The lowest Pᵉ level of three bosons on a centre of charge 11, by a homotopy in the repulsion

Three identical spinless bosons of unit mass and charge −1 move around a fixed charge Z = 11. In the continuum and in atomic units, H = Σᵢ(pᵢ²/2 − 11/rᵢ) + Σᵢ<ⱼ 1/rᵢⱼ. The sector Pᵉ has L = 1 and even parity, with multiplets at E₁ ≤ E₂ ≤ …. Enclose E₁, starting from the fact that E₄ and the levels below it are at least what they would be without repulsion.

Bounds on energies are rounded outwards (lower ones down, upper ones up), with the limit on Z rounded down. Gaps and distances come from the printed numbers.

In lengths 1/Z, H/Z² = H₀ + λV, where H₀ is hydrogenic, V is the repulsion and λ = 1/Z. As V ≥ 0, each level eₖ(λ) rises with λ, so a lower bound proved at one λ holds at all larger ones. Near λ = 0:
k | configuration | eₖ(0) | slope
1 | 1s2p3p | −49/72 ≥ −0.68056 | 0.4544
2 | 1s2p4p | −21/32 ≥ −0.65625 | 0.3744
3 | 1s2p5p | −129/200 ≥ −0.64500 | 0.3347
4 | 1s2p6p | −23/36 ≥ −0.63889 | 0.3125

Temple's inequality needs a lower bound on e₂ above the trial energy. To first order, e₁ passes e₂(0) at Z = 0.4544/0.02431 = 18.7. So we start higher, from ρ = e₄(0), and raise λ, if there's room, until the level beneath has nearly reached ρ. The Lehmann–Goerisch method, in ball arithmetic, then bounds all levels under ρ from below, and the best bound so far on the top one is the next ρ. The trial functions are sums of Gaussians exp(−Σ aᵢⱼ rᵢ·rⱼ) times one component of u × v, with u and v linear in the rᵢ, projected on Pᵉ.

1. λ = 0.0174, with ρ = −0.63889 ≤ e₄. First order would put e₃ at −0.6392. With 320 Gaussians (56 s) the Ritz values are −0.67274, −0.64981 and −0.63924, and the lower bounds −0.67276, −0.64984 and −0.63997. The top Ritz value is 0.00035 below ρ, and the new bound on e₃ is 0.00073 below that.
2. λ = 0.0441, with ρ = −0.63997 ≤ e₃. First order would put e₂ at −0.6397. With 280 Gaussians (31 s) the Ritz values are −0.66114 and −0.64024, and the lower bounds −0.66116 and −0.64125. The top Ritz value is 0.00027 below ρ, and the new bound on e₂ is 0.00101 below that.

So E₂ ≥ −0.64125Z² for every Z ≤ 22.6. The chain has kept 86% of the distance from e₂(0) to e₄(0). With this ρ, one vector of 240 Gaussians, reoptimized for each Z, gives the following, where gaps are relative to the upper bound's rise above e₁(0).
Z | e₁ ≤ | distance below ρ | e₁ ≥ | gap
10 | −0.638307 | −0.002943 | no bound | –
11 | −0.641887 | 0.000637 | −0.642039 | 0.39%
12 | −0.644909 | 0.003659 | −0.644935 | 0.073%
14 | −0.649732 | 0.008482 | −0.649743 | 0.036%

For Z = 11, multiplying by 121 gives −77.6868 ≤ E₁ ≤ −77.6683 and E₂ − E₁ ≥ 0.077. The bare e₂(0) would have been 0.014 too low. No such chain can start above H₀'s continuum, which is no higher than −5/8 in this sector. To first order e₁ gets there at Z = 8.2.